Two qubits with antisymmetric exchange, and one mode with rotating-wave coupling

With Pauli matrices X, Y, Z and an untruncated oscillator a, in units of a's quantum,
H = 0.5(Z₁ + Z₂) + 0.25(X₁Z₂ − Z₁X₂) + a†a + [(X₁ + X₂ − i(Y₁ + Y₂))a† + h.c.].
Bound the ground energy E from below, by sums of squares and by constraints on the ground state's moments.

Bounds are rounded outwards (lower ones down, upper ones up). Gaps and percentages come from the printed numbers, unless stated otherwise.

H is real. A Ritz state with up to 8 quanta gives E ≤ −4.49281, which is S ≈ 3.37 below the uncoupled level at −1.118. Dropping the square A†A with A = X₁ + X₂ − i(Y₁ + Y₂) + a leaves −4 − 1.5(Z₁ + Z₂) − 2(X₁X₂ + Y₁Y₂) + 0.25(X₁Z₂ − Z₁X₂), so E ≥ −8.0000, a gap of 1.0 S.

Any other squares A†A may be dropped too, if what remains acts on the qubits alone. Letting A combine a, a† and qubit operators of the same symmetry gives −5.8394, closing 62% of that gap. Further terms in A, the best pair first, with the runners-up in brackets:
Z₁a and Z₁a†: −4.5988, 97% closed (in their place, the pair with Z₂a would reach about −4.5988 and that with Z₁Z₂a −5.8298).
Z₂a and Z₂a†: −4.5143, 99% closed (in their place, the pair with Z₁Z₂a would reach about −4.5143 and that with X₁X₂a −4.5727).

Pruned and rounded, such a certificate is H = R + Σ Qᵢⱼvᵢ†vⱼ, with Q positive semidefinite and given by its lower triangle:
v = (X₁, iY₁, X₂, iY₂, a, a†, Z₁a, Z₁a†, Z₂a, Z₂a†),
Q = [1.187; −0.119, 0.768; 0.092, −0.109, 1.187; −0.109, 0.096, −0.119, 0.768; 0.357, −0.261, 0.357, −0.261, 0.297; 0.274, 0.169, 0.274, 0.169, 0.048, 0.235; −0.295, 0.199, −0.009, 0.01, −0.122, −0.024, 0.116; 0.275, 0.17, 0.009, 0.01, 0.024, 0.122, −0.024, 0.118; −0.009, 0.01, −0.295, 0.199, −0.122, −0.024, −0.012, 0, 0.116; 0.009, 0.01, 0.275, 0.17, 0.024, 0.122, 0, 0.012, −0.024, 0.118].
Expanding reproduces H's terms with oscillators, for example:
X₁a: 0.357 + 0.274 + 0.199 + 0.17 = 1
iY₁a: 0.295 + 0.275 + 0.261 + 0.169 = 1
X₂a: 0.357 + 0.274 + 0.199 + 0.17 = 1
iY₂a: 0.295 + 0.275 + 0.261 + 0.169 = 1
a†a: 0.297 + 0.235 + 0.116 + 0.118 + 0.116 + 0.118 = 1
X₁Z₂a: −0.009 + 0.009 = 0
iY₁Z₂a: −0.01 + 0.01 = 0
Z₁X₂a: −0.009 + 0.009 = 0
iZ₁Y₂a: −0.01 + 0.01 = 0
a²: 0.048 − 0.024 − 0.024 = 0
What remains is R = −4.381 + 0.018(Z₁ + Z₂) − 0.184X₁X₂ + 0.25(X₁Z₂ − Z₁X₂) − 0.192Y₁Y₂ − 0.024Z₁Z₂, whose lowest eigenvalue gives E ≥ −4.734. This short version closes 93% of the first gap.

Allowing every A that is linear in the oscillator is the same as minimizing ⟨H⟩ over moments of degree 2 with all ⟨A†A⟩ ≥ 0, and gives −4.5081. An eigenstate also has ⟨[H, O]⟩ = 0, which that optimum violates. Of the most violated cases, these four gain most, with shares from unrounded bounds:
[H, X₂a] = −1 − Z₂ − X₁X₂ + iY₁X₂ − X₂a + iY₂a + 0.5iX₁Y₂a + 2(Z₂a² − Z₂a†a) has the mean 0.027. Imposed alone, it closes under 1% of what is left.
[H, iY₁a] = −1 − Z₁ − iY₁X₂ − Y₁Y₂ + X₁a − iY₁a − 0.5(X₁X₂a + Z₁Z₂a) − 2(Z₁a² + Z₁a†a) has the mean −0.027. Imposed alone, it closes under 1% of what is left.
[H, iY₂a] = −1 − Z₂ − iX₁Y₂ − Y₁Y₂ + X₂a − iY₂a + 0.5(X₁X₂a + Z₁Z₂a) − 2(Z₂a² + Z₂a†a) has the mean −0.027. Imposed alone, it closes under 1% of what is left.
[H, X₁a] = −1 − Z₁ − X₁X₂ + iX₁Y₂ − X₁a + iY₁a − 0.5iY₁X₂a + 2(Z₁a² − Z₁a†a) has the mean 0.027. Imposed alone, it closes under 1% of what is left.
A ground state has ⟨O†[H, O]⟩ ≥ 0 as well, since O cannot lower its energy. One case limits the fourth moment:
O = a²: ⟨2(X₁a†²a + X₂a†²a) − 2i(Y₁a†²a + Y₂a†²a) + 2a†²a²⟩ ≤ 0.

In the table O runs over the products whose commutator fits the degree, and ⟨Oᵢ†[H, Oⱼ]⟩ is a positive matrix.
constraints | moments | lower bound | gap/S | time
degree 2: squares | 51 | −4.5081 | 0.0045 | 10 ms
and [H, O] | 51 | −4.5081 | 0.0045 | 20 ms
and O†[H, O] | 51 | −4.5081 | 0.0045 | 40 ms
degree 4: squares alone | 125 | −4.5081 | 0.0045 | 40 ms
and O†[H, O] for O = a² | 125 | −4.5081 | 0.0045 | 40 ms
and [H, O] | 125 | −4.5080 | 0.0045 | 40 ms
and O†[H, O] | 125 | −4.5080 | 0.0045 | 0.2 s
Squares of degree 4 alone gain nothing, as their quartic terms cannot cancel. The solver's residuals are bounded with the ground state's ‖aᵏψ‖ ≤ 4ᵏ, which follows from taking those powers for O. Maximizing ⟨H⟩ under the last row's constraints gives E ≤ −4.452 with no trial state.

With ⟨H⟩ held below the Ritz bound, the sixth row encloses these moments of the equal mixture of ground states:
moment | first row's optimum (uncertified) | proved
⟨Z₁⟩ | −0.062 | [−0.10, −0.02]
⟨Z₂⟩ | −0.062 | [−0.10, −0.02]
⟨X₁Z₂⟩ | −0.033 | [−0.07, 0.01]
⟨Z₁X₂⟩ | 0.033 | [−0.01, 0.07]
⟨X₁a⟩ | −1.060 | [−1.37, −0.70]
⟨iY₁a⟩ | −0.936 | [−1.29, −0.62]
⟨X₂a⟩ | −1.060 | [−1.37, −0.70]
⟨iY₂a⟩ | −0.936 | [−1.29, −0.62]
⟨a²⟩ | 0.248 | [−1.16, 1.45]